The saturation field of the spin-½ Heisenberg cross-coupled ladder with four-spin exchange

Each cell n ∈ ℤ has spins aₙ and bₙ of length ½ (ħ = 1), and

H = H₀ − h Sᶻ_total, with H₀ = Σₙ [aₙ·aₙ₊₁ + bₙ·bₙ₊₁ + 0.5 aₙ·bₙ + 0.75 (aₙ·bₙ₊₁ + bₙ·aₙ₊₁) − 4 (aₙ·aₙ₊₁)(bₙ·bₙ₊₁)].

Bracket h_sat, the least h at which the polarized state is a ground state.

Bounds and percentage ranges are rounded outwards (lower ends down, upper ends up). Excesses come from the printed numbers.

The polarized state has ⟨H₀⟩ = 2 × 1/4 + 0.5 × 1/4 + 2 × 0.75 × 1/4 − 4 × 1/16 = 0.75 per cell. A magnon (one spin lowered by a step) of momentum k costs an eigenvalue of h + T, where the Hermitian matrix T has

T_aa = −1, T_bb = −1, T_ab = 0.25 + 0.75 cos k.

With u = cos k, det(h + T) = (h − 0.75u − 1.25)(h + 0.75u − 0.75). This is h(h − 2) at k = 0 and (h − 1.5)(h − 0.5) at k = π. Over all k, the largest root in h occurs at k = 0. Below it a magnon lowers the energy, so h_sat ≥ h₁ = 2, where det(h + T) = −0.5625(u − 1)(u + 5/3).

N magnons that change H₀ by E prove h_sat ≥ −E/N. On Bloch sums of the magnon pairs a₁b₁, a₁a₂, a₁b₂ and b₁a₂ with momentum 0, H₀ changes by [[−5.5, 0.75, 2, 2], [0.75, −2, 0.25, 0.25], [2, 0.25, −2.25, −1], [2, 0.25, −1, −2.25]], with lowest level at most −7.4521, so h_sat ≥ 3.7260, above h₁. Each row below limits the span from the first magnon to the last, in sites ordered a₁, b₁, a₂, …, which cramps the larger N.

N | greatest span | states | momentum | mean span | h_sat ≥ | above h₁?
2 | 48 | 96 | 0 | 1.3 | 3.7586 | yes
3 | 24 | 552 | 0 | 12.7 | 3.1421 | yes
4 | 16 | 1120 | 0 | 9.9 | 3.6540 | yes
5 | 12 | 990 | π | 9.5 | 3.0139 | yes
6 | 12 | 1584 | 0 | 10.1 | 3.0680 | yes

The two magnons favour a₁b₁ (68%), a₁b₂ (15%) and b₁a₂ (15%), with the rest spread over other configurations.

From above, H is the sum of the translates of

K = a₁·a₂ + b₁·b₂ + (1/4) (a₁·b₁ + a₂·b₂) + (3/4) (a₁·b₂ + b₁·a₂) − 4 (a₁·a₂)(b₁·b₂) − h[(1/2) (aᶻ₁ + aᶻ₂ + bᶻ₁ + bᶻ₂)],

whose polarized state lies below all its states with 1, 2, 3 and 4 magnons beyond h ≈ 2.000, 4.5612, 0.667 and 0.000, so h_sat ≤ 4.562. Longer runs of sites, and added terms that cancel between translates, give these upper bounds:

best cluster tried of each length | equal shares | best terms added | excess over 3.7586 | time
a₁…b₂ | 4.562 | 4.562 | 21% | 0.03 s
a₁…a₃ | 5.017 | 4.021 | 7.0% | 0.04 s
b₁…a₄ | 5.698 | 3.803 | 1.2% | 0.05 s
a₁…a₄ | 4.820 | 3.775 | 0.44% | 0.09 s
a₁…b₄ | 4.505 | 3.774 | 0.41% | 0.2 s
a₁…a₅ | 4.645 | 3.7609 | 0.061% | 2 s

So 3.7586 ≤ h_sat ≤ 3.7609, which exceeds h₁ by 87.9 to 88.1%. The lower bound comes from the row with N = 2 and greatest span 48, and the upper from the row a₁…a₅, by separate certificates that are not printed.

With coupling g on (aₙ·aₙ₊₁)(bₙ·bₙ₊₁), and 2, 3 and 4 magnons kept within spans of only 32, 16 and 10 sites, which can understate or hide their binding:

g | h₁ | reached at | from 2 to 4 magnons | best upper bound on a₁…b₄
−1 | 3 | k = π | 3.0117 (N = 2) | 3.0441
−2 | 2.5 | k = π | 3.1530 (N = 2) | 3.2053
−6 | 2 | k = 0 | 4.4217 (N = 2) | 4.4335
−8 | 2 | k = 0 | 5.1000 (N = 2) | 5.1174
−12 | 2 | k = 0 | 6.4726 (N = 2) | 6.5091